A quantum dot of 19 unit cubes in four layers

Layer 1:
· · · · · ·
· · · · · ·
· · A B · ·
· · · · · ·

Layer 2:
· · · · · ·
· · · C · ·
D E F G · ·
· H · · · ·

Layer 3:
· · · · I ·
· · · J K L
· · M N O ·
· P · · Q ·

Layer 4:
· · · · · ·
· · · · · ·
· · R S · ·
· · · · · ·

Layers are stacked along z, with x to the right and y up the page. Bound the lowest eigenvalue λ of the continuum −∇² in the union of A to S, with ψ = 0 on its surface. Which shared faces matter most to the lower bound?

Bounds are rounded outwards (lower ones down, upper ones up). Gaps and losses come from the printed bounds.

Enlarging the dot lowers λ, so the enclosing 6×4×4 box gives λ ≥ π²(1/36 + 1/16 + 1/16) ≥ 1.507. The ball of the same volume 19, with a radius just under 1.6554, lies lower too (Faber–Krahn), so λ ≥ π²/1.6554² ≥ 3.601. Along a wall-to-wall chord of length ℓ, the kinetic energy is at least π²/ℓ² per unit probability. Summed over the axis-parallel chords through a point, 1/ℓ² is 1/16 + 1/16 + 1/4 = 3/8 in G; 1/16 + 1/9 + 1/4 = 61/144 in N; 1/9 + 1/4 + 1/4 = 11/18 in J; 1/16 + 1/16 + 1 = 9/8 in F; 1/16 + 1/9 + 1 = 169/144 in K, M and O; 1/16 + 1/4 + 1 = 21/16 in A, B, E, R and S; and no less in C, D, H, I, L, P and Q. So λ ≥ 3π²/8 ≥ 3.701.

A plane section, which costs at least its own lowest level (certified separately), can replace two of the chords. Each cube then pays for its section and for the chord normal to it.

normal | sections and their lower bounds | a cheapest cube | λ ≥
x | BCGJNS 4.48; EHP 9.58; AFMR, IKOQ 10.48; D, L 19.73 | G: 4.48 + π²/16 | 5.09
y | ABDEFGMNORS 2.72; CJKL 9.35; HP 12.33; I, Q 19.73 | O: 2.72 + π²/16 | 3.33
z | IJKLMNOQ 4.00; CDEFGH 7.99; AB, RS 12.33; P 19.73 | M: 4.00 + π²/16 | 4.61

The inscribed 2×1×4 box ABFGMNRS gives λ ≤ 21π²/16 ≤ 12.96. A better trial state mixes the normalized ground states of four boxes, each extended by zero: u₁ on ABFGMNRS (2×1×4, level 12.96), u₂ on CGJN (1×2×2, level 14.81), u₃ on JKNO (2×2×1, level 14.81) and u₄ on IKOQ (1×4×1, level 20.36). Where they overlap, (∫uᵢuⱼ, ∫∇uᵢ·∇uⱼ) is (0.305, 1.70) for u₁u₂; (0.110, 0.0684) for u₁u₃; (0.360, 2.67) for u₂u₃; (0.510, 6.59) for u₃u₄. These are rounded to the safe side, and ψ = 10u₁ + 7u₂ + 6u₃ − u₄ has ∫ψ² ≥ 266.02 and ∫|∇ψ|² ≤ 2966.618, so λ ≤ 11.16.

Hersch's method gives each shared face its own number p, and adds p∫ψ² over that face to the energy on one side and −p∫ψ² on the other, which changes nothing in total. Each cube then separates into intervals with these Robin coefficients at their ends (∞ at walls), and λ is at least the lowest cube's level. The table gives each interval's two coefficients and its ground state, with rounded constants and coordinates measured within the cube, and adds up the exact levels, each rounded down.

cube | x ends: ground state | y | z | level ≥
A | (∞, −0.4): sin(1.26x) | (∞, ∞): sin(πy) | (∞, −1.7): sinh(1.55z) | 1.59 + 9.86 − 2.42 = 9.03
B | (0.4, ∞): sin(1.79(1−x)) | (∞, ∞): sin(πy) | (∞, −2.1): sinh(2.03z) | 3.20 + 9.86 − 4.12 = 8.94
C | (∞, ∞): sin(πx) | (−1.1, ∞): sinh(0.553(1−y)) | (∞, −1.2): sinh(0.790z) | 9.86 − 0.31 − 0.63 = 8.92
D | (∞, −3.3): sinh(3.29x) | (∞, ∞): sin(πy) | (∞, ∞): sin(πz) | −10.83 + 9.86 + 9.86 = 8.89
E | (3.3, −2.6): sinh(2.60x + 1.1) | (2.7, ∞): sin(2.41(1−y)) | (∞, ∞): sin(πz) | −6.75 + 5.81 + 9.86 = 8.92
F | (2.6, −1.4): sinh(1.34x + 0.57) | (∞, ∞): sin(πy) | (1.7, 0): cos(1.03(1−z)) | −1.80 + 9.86 + 1.05 = 9.11
G | (1.4, ∞): sin(2.15(1−x)) | (∞, 1.1): sin(2.06y) | (2.1, −0.7): sinh(0.219z + 0.10) | 4.61 + 4.24 − 0.05 = 8.80
H | (∞, ∞): sin(πx) | (∞, −2.7): sinh(2.67y) | (∞, 3.3): sin(2.49z) | 9.86 − 7.16 + 6.22 = 8.92
I | (∞, ∞): sin(πx) | (−3.3, ∞): sinh(3.29(1−y)) | (∞, ∞): sin(πz) | 9.86 − 10.83 + 9.86 = 8.89
J | (∞, 1.6): sin(2.20x) | (−1.1, ∞): sinh(0.553(1−y)) | (1.2, ∞): sin(2.09(1−z)) | 4.83 − 0.31 + 4.37 = 8.89
K | (−1.6, 3.3): sinh(1.55(1−x) + 0.51) | (0, 3.3): cos(1.22y) | (∞, ∞): sin(πz) | −2.40 + 1.48 + 9.86 = 8.94
L | (−3.3, ∞): sinh(3.29(1−x)) | (∞, ∞): sin(πy) | (∞, ∞): sin(πz) | −10.83 + 9.86 + 9.86 = 8.89
M | (∞, −1.5): sinh(1.29x) | (∞, ∞): sin(πy) | (0, 1.1): cos(0.890z) | −1.66 + 9.86 + 0.79 = 8.99
N | (1.5, 1.7): cos(1.58x − 0.76) | (∞, 1.1): sin(2.06y) | (0.7, 2.3): sin(1.46(1−z) + 0.56) | 2.49 + 4.24 + 2.11 = 8.84
O | (−1.7, ∞): sinh(1.55(1−x)) | (3.3, 0): cos(1.22(1−y)) | (∞, ∞): sin(πz) | −2.42 + 1.48 + 9.86 = 8.92
P | (∞, ∞): sin(πx) | (∞, ∞): sin(πy) | (−3.3, ∞): sinh(3.29(1−z)) | 9.86 + 9.86 − 10.83 = 8.89
Q | (∞, ∞): sin(πx) | (∞, −3.3): sinh(3.29y) | (∞, ∞): sin(πz) | 9.86 − 10.83 + 9.86 = 8.89
R | (∞, −1.2): sinh(0.790x) | (∞, ∞): sin(πy) | (−1.1, ∞): sinh(0.553(1−z)) | −0.63 + 9.86 − 0.31 = 8.92
S | (1.2, ∞): sin(2.09(1−x)) | (∞, ∞): sin(πy) | (−2.3, ∞): sinh(2.25(1−z)) | 4.37 + 9.86 − 5.06 = 9.17

Hence λ ≥ 8.80, set by G, which beats the planes' 5.09. Subdividing tightens this. Each row below uses the optimal p on its grid for the lower bound, and Rayleigh–Ritz with piecewise triquadratic functions for the upper one. Graded parts grow as 1:3:5 from both ends.

parts per side | numbers p | functions | lower | upper | gap/upper | time
1 | 23 | 47 | 8.91 | 10.34 | 14% | 20 ms
2 equal | 320 | 735 | 9.25 | 10.13 | 8.7% | 0.2 s
4 equal | 3104 | 7679 | 9.61 | 10.04 | 4.3% | 1.0 s
4 graded | 3104 | 7679 | 9.72 | 10.02 | 3.0% | 1.0 s
6 graded | 11088 | 28127 | 9.84 | 10.00 | 1.6% | 6.3 s

The undivided cubes give 8.912 with optimal p. Here one face at a time is held at p = 0, a plain Neumann cut, and the others are re-optimized.

face | size of its best p | λ ≥ | loss
J–N | 1.06 | 8.262 | 0.650
N–S | 2.35 | 8.264 | 0.648
N–O | 1.73 | 8.332 | 0.580
M–N | 1.53 | 8.384 | 0.528
F–G | 1.47 | 8.500 | 0.412
J–K | 1.59 | 8.529 | 0.383
C–G | 1.20 | 8.593 | 0.319
G–N | 0.75 | 8.650 | 0.262
C–J | 1.11 | 8.677 | 0.235
B–G | 2.12 | 8.766 | 0.146
O–Q | 3.30 | 8.822 | 0.090
I–K | 3.30 | 8.827 | 0.085
A–F | 1.73 | 8.854 | 0.058
R–S | 1.19 | 8.875 | 0.037

No other face costs more than the last row. The largest p, 3.30 at D–E (tied with four others), isn't the most needed: its two cubes hold <0.1% of the best trial state, and those of J–N hold 52%.